A pseudospin-9/2 Bose gas with collision energies 0, 5, 7, 3, 2: bounds for all particle numbers

N bosons share the 10 states of a pseudospin f = 9/2, such as the lowest Landau level of a sphere with 9 vortices. With n_F the number of pairs of total spin F = 1, 3, 5, 7, 9,
H = 5 n₃ + 7 n₅ + 3 n₇ + 2 n₉.
Bound the ground-state energy E_N for every N, and the energy per pair e = lim 2E_N/N².

Bounds are rounded outwards (lower ones down, upper ones up). Gaps and percentages come from the printed numbers.

The energy per pair is linear in the fractions x_F of pairs with each F, and any condensate bounds it from above. In one Zeeman state the x_F are squared Clebsch–Gordan coefficients, and the energies are about 2 for |9/2⟩, 2.471 for |7/2⟩, 3.869 for |5/2⟩, 3.804 for |3/2⟩ and 3.078 for |1/2⟩. The lowest has x = (0, 0, 0, 0, 1). Among all superpositions of two Zeeman states, the following have the two lowest interior minima. The state √p |7/2⟩ + √(1 − p) |5/2⟩ has (42/17) p² + (855/221) (1 − p)² + (75/17) p(1 − p), which is 23505/9656 ≤ 2.43424 at p = 245/284. The state √p |3/2⟩ + √(1 − p) |−1/2⟩ has at most 3.804059 p² + (7482/2431) (1 − p)² + 4.370493 p(1 − p), which is at most 2.76056 at p = 0.355. A search over all 10 amplitudes finds nothing below the best of these, so e ≤ 2.00000, with x ≈ (0, 0, 0, 0, 1.000).

For k = 1, …, 9, the rank-k multipole's square, N + 2 Σ R_k(F) n_F with the 6j symbol R_k(F) = 10{9/2 9/2 F; 9/2 9/2 k}, isn't negative. So G_k = Σ R_k(F) x_F ≥ −1/(N − 1), which tends to 0. Minimizing over the x_F under such conditions bounds e from below. Start from e ≥ 0 at x₁ = 1, and each time impose the violated one that gains most. Bounds come from the unrounded minima.
1. G₈ = (−2210 x₁ + 2380 x₃ + 1156 x₅ + 103 x₇ + x₉)/4862 is −5/11 there. Imposing G₈ ≥ 0 gives e ≥ 1.99909, at x₁ ≈ 0.0005 and x₉ ≈ 0.9995. In its place, G₃ (which was −0.76) would give 1.44124, G₅ (which was −0.39) would give 1.42016 and G₁ (which was −0.96) would give 1.07954.
All 9 now hold. As Σ x_F = 1,
5 x₃ + 7 x₅ + 3 x₇ + 2 x₉ = 4420/2211 + (884/201) G₈ + (625/737) x₃ + (265/67) x₅ + (669/737) x₇,
so for every N, (4420/2211) N(N − 1) − (884/201) N ≤ 2E_N ≤ 2 N(N − 1).

Unrounded, the best condensate has, for k ≤ 8, G₁ ≈ 0.82, G₂ ≈ 0.55, G₃ ≈ 0.29, G₄ ≈ 0.13, G₅ ≈ 0.042, G₆ ≈ 0.010, G₇ ≈ 0.0019, G₈ ≈ 0.00021. Its excess of 0.00091 over 1.99909 comes from the certificate's terms (multiplier times value in the unrounded state), led by (884/201)·0.000206 for G₈ (100%).

Any q of the bosons have at least the q-particle ground energy, so that energy per pair also bounds e. It can be taken for the plain H, or after subtracting the best multiples of the G_k.
q | levels | e ≥, plain | e ≥, with G_k | gap | time
2 | 5 | 0.00000 | 1.99909 | 0.059% | <1 ms
3 | 15 | 1.43811 | 1.99929 | 0.046% | 60 ms
4 | 43 | 1.43811 | 1.99929 | 0.046% | 0.1 s
6 | 227 | 1.88429 | 1.99972 | 0.018% | 0.2 s
8 | 910 | 1.99957 | 1.99999 | 0.00065% | 1 s
Gaps are shares of 39/11 − 2.00000, the gain over the mean pair energy. So 1.99999 ≤ e ≤ 2.00000, with the lower bound from the row q = 8, whose own certificate isn't printed.

At finite N, the bounds on E_N are:
N | ≥ (same certificate) | ≥ (linear program at this N) | ≤ (diagonalization) | ≤ (condensate)
5 | 8.9 | 9.6 | 18.4 | 20.0
6 | 16.7 | 16.7 | 28.3 | 30.0
8 | 38.3 | 38.3 | 56.0 | 56.0
9 | 52.1 | 52.1 | 72.0 | 72.0
12 | 105.5 | 105.5 | 132.0 | 132.0